Ground-state phase diagram of the Blume–Capel model on the simple cubic lattice

The infinite simple cubic lattice consists of the integer points (x, y, z), with metric R² = x² + y² + z². Each site has a spin S = 0 or ±1, and H = Σ J SᵢSⱼ + Σ D Sᵢ², counting each pair once, with couplings labelled by symmetry class.

class | R² | example | pairs per site
1 | 1 | (0,0,0) to (1,0,0) | 3
2 | 2 | (0,0,0) to (1,1,0) | 6

Bound the ground-state energy per site, E₀, for all real J₁, J₂ and D.

With spatial averages Q = ⟨S²⟩ and C = ⟨SᵢSⱼ⟩, the energy per site is E = DQ + 3J₁C₁ + 6J₂C₂. An inequality that holds in every state of a small cluster can be averaged over all the cluster's symmetry images. That makes it a linear constraint on these moments in any configuration, periodic or not. Below, a, b, c, … are the values on a cluster's sites, in order, and brackets give the classes of their pairs.

On the pair a (0,0,0), b (1,1,0) [in class 2], the integer N = b−a has ⟨N⟩ = 0 and ⟨N²⟩ = 2Q − 2C₂, so N(N−1) ≥ 0 gives L₁ = Q − C₂ ≥ 0.
On the square a (0,0,0), b (1,0,0), c (0,1,0), d (1,1,0) [ab, ac, bd, cd in class 1; ad, bc in 2], N = a−b−c+d has ⟨N⟩ = 0 and ⟨N²⟩ = 4Q − 8C₁ + 4C₂, so N(N−1) ≥ 0 gives L₂ = Q − 2C₁ + C₂ ≥ 0.
On the regular tetrahedron a (0,0,0), b (1,1,0), c (1,0,1), d (0,1,1), add these lines, whose means follow the arrows:
  a² + b² + c² + d² → 4Q
  2(ab + ac + ad + bc + bd + cd) → 12C₂
Over 3⁴ states the least sum is 0, so L₃ = Q + 3C₂ ≥ 0.
On the square a (0,0,0), b (1,0,0), c (0,1,0), d (1,1,0), add:
  a² + b² + c² + d² → 4Q
  2(ab + ac + bd + cd) → 8C₁
  2(ad + bc) → 4C₂
Over 3⁴ states the least sum is 0, so L₄ = Q + 2C₁ + C₂ ≥ 0.

These, with the obvious 1 − Q ≥ 0, enclose a polytope with 5 vertices. As E is linear, its least value at a vertex bounds E₀ from below.

vertex | k with Lₖ = 0 | Q | C₁ | C₂ | E
I | 1, 2 | 1 | 1 | 1 | 3J₁ + 6J₂ + D
II | 1, 2, 3, 4 | 0 | 0 | 0 | 0
III | 2, 3 | 1 | 1/3 | −1/3 | J₁ − 2J₂ + D
IV | 3, 4 | 1 | −1/3 | −1/3 | D − J₁ − 2J₂
V | 1, 4 | 1 | −1 | 1 | 6J₂ + D − 3J₁

Periodic structures realize these:
I: S = +1 everywhere.
II: S = 0 everywhere.
III: S = −1 where z ≡ 0 mod 2; otherwise S = +1 (2-site cell).
IV: S = −1 where y + z ≡ 0 mod 2; otherwise S = +1 (2-site cell).
V: S = −1 where x + y + z ≡ 0 mod 2; otherwise S = +1 (2-site cell).

As all 5 are realized, the bound is always exact. A realized vertex is a ground state wherever no adjacent vertex (in brackets) is lower:
I: 3J₁ + 6J₂ + D ≤ 0 (II), J₁ + 4J₂ ≤ 0 (III), J₁ ≤ 0 (V).
II: 3J₁ + 6J₂ + D ≥ 0 (I), J₁ + D ≥ 2J₂ (III), D ≥ J₁ + 2J₂ (IV), 6J₂ + D ≥ 3J₁ (V).
III: J₁ + 4J₂ ≥ 0 (I), 2J₂ ≥ J₁ + D (II), J₁ ≤ 0 (IV).
IV: J₁ + 2J₂ ≥ D (II), J₁ ≥ 0 (III), 4J₂ ≥ J₁ (V).
V: J₁ ≥ 0 (I), 3J₁ ≥ 6J₂ + D (II), J₁ ≥ 4J₂ (IV).

The last table starts from the box in which each moment has its own range, and admits the Lₖ by cluster size. It counts the region's vertices and those that a structure realizes. The searches whose results were kept took 0.05 s, with candidate clusters and inequalities already listed.

inequalities | vertices | realized | relative volume
none | 8 | 2 | 6.75
up to 2 sites | 8 | 2 | 5.06
up to 4 sites | 5 | 5 | 1.00